Quantum Max Cut on a polyhedron of 8 triangles and 6 quadrilaterals

On 12 qubits, hᵢⱼ = (1 − SWAPᵢⱼ)/2 projects on a singlet. Bound the top eigenvalue λ of Σ hᵢⱼ over the 24 edges 1–2, 1–4, 1–5, 1–11, 2–3, 2–9, 2–10, 3–4, 3–6, 3–8, 4–5, 4–6, 5–6, 5–7, 6–7, 7–8, 7–11, 8–9, 8–12, 9–10, 9–12, 10–11, 10–12, 11–12.

Bounds are rounded outwards (lower ones down, upper ones up). Percentages come from the printed bounds, and the share of λ that the matching achieves is rounded down.

Any state's score bounds λ from below. A maximum cut, {1,3,6,7,9,10,12} | {2,4,5,8,11}, misses 3–6, 4–5, 6–7, 9–10, 9–12, 10–12, and scores 18/2 as a product state. Singlets on the matching 1–5, 2–10, 3–4, 6–7, 8–9, 11–12 leave 1/4 on the other edges, and score 6 + 18/4 = 10.5.

From above, a star of d edges has Σh ≤ (d+1)/2, so the positive parts of 2⟨h⟩ − 1 form a fractional matching. Its dual, yᵢ + yⱼ ≥ 1 with y = 1/2 on every vertex, gives λ ≤ (24 + 6)/2 = 15.

Squares of Hermitian operators are nonnegative, and expand by h² = h and {hᵢⱼ, hᵢₖ} = (hᵢⱼ + hᵢₖ − hⱼₖ)/2. Images are under the 12 symmetries generated by (1 2)(3 11)(4 10)(5 9)(6 12)(7 8) and (1 11 7 8 3 2)(4 10 5 12 6 9).
  (6 − 3(h₁,₂ + h₁,₁₁) − 2(h₁,₄ + h₁,₅))² = 36 − 16.5(h₁,₂ + h₁,₁₁) − 12(h₁,₄ + h₁,₅) − 3(h₂,₄ + h₂,₅ + h₄,₁₁ + h₅,₁₁) − 4.5h₂,₁₁ − 2h₄,₅, weight 6, 6 images
  (3 − 2(h₁,₄ + h₁,₅ + h₄,₅))² = 9 − 6(h₁,₄ + h₁,₅ + h₄,₅), weight 21, 6 images
  (3 − 2(h₄,₅ + h₄,₆ + h₅,₆))² = 9 − 6(h₄,₅ + h₄,₆ + h₅,₆), weight 10, 2 images
The weighted sum is ≥ 0, with constant 6×6×36 + 6×21×9 + 2×10×9 = 2610. Dropping non-edges, each coefficient of −h should reach 198:
  1–2, 1–11, 2–3, 3–8, 7–8, 7–11: 2×6×16.5 = 198
  12 edges like 1–4: 6×12 + 21×6 = 198
  4–5, 4–6, 5–6, 9–10, 9–12, 10–12: 6×2 + 21×6 + 10×6 = 198
So λ ≤ 2610/198 < 13.1819.

Diagonalization certifies 11.96739 ≤ λ ≤ 11.96740. Measured from the lower end, the stars are 25% off and these squares 10%. At level k of a hierarchy, a semidefinite program finds the best sum of squares of degree-k polynomials in Paulis or swaps:
  Pauli level 1 (10 moments): λ ≤ 16.3924, 37% off
  swap level 1 (160 moments): λ ≤ 12.5071, 4.5% off
  Pauli level 2 (160 moments, 0.1 s): λ ≤ 12.2632, 2.5% off
  swap level 1 plus products of two edges (1010 moments, 3 s): λ ≤ 11.96827, 0.0074% off

Uncertified ⟨h⟩ at swap level 1 (in brackets, the top eigenstate), for one edge of each symmetry class: 0.61 (0.61) on 1–2, 0.50 (0.44) on 1–4, 0.48 (0.50) on 4–5.

Total spin 6 scores 0. For each lower total spin S, the top eigenvalue, and its bound from swap level 1 with ⟨hS²⟩ = S(S+1)⟨h⟩ imposed:
  S = 5, irrep [11,1], dimension 12 − 1 = 11: x/2 ≈ 3.414, where x² − 8x + 8 = 0; bound 3.536
  S = 4, irrep [10,2], dimension 66 − 12 = 54: 6.424; bound 6.730
  S = 3, irrep [9,3], dimension 220 − 66 = 154: 8.621; bound 9.138
  S = 2, irrep [8,4], dimension 495 − 220 = 275: 10.448; bound 10.888
  S = 1, irrep [7,5], dimension 792 − 495 = 297: 11.477; bound 12.046
  S = 0, irrep [6,6], dimension 924 − 792 = 132: 11.967; bound 12.505
Only S = 0 and 1 have bounds reaching λ.

By the printed squares alone, the matching achieves 10.5/13.1819 ≥ 79.6% of λ.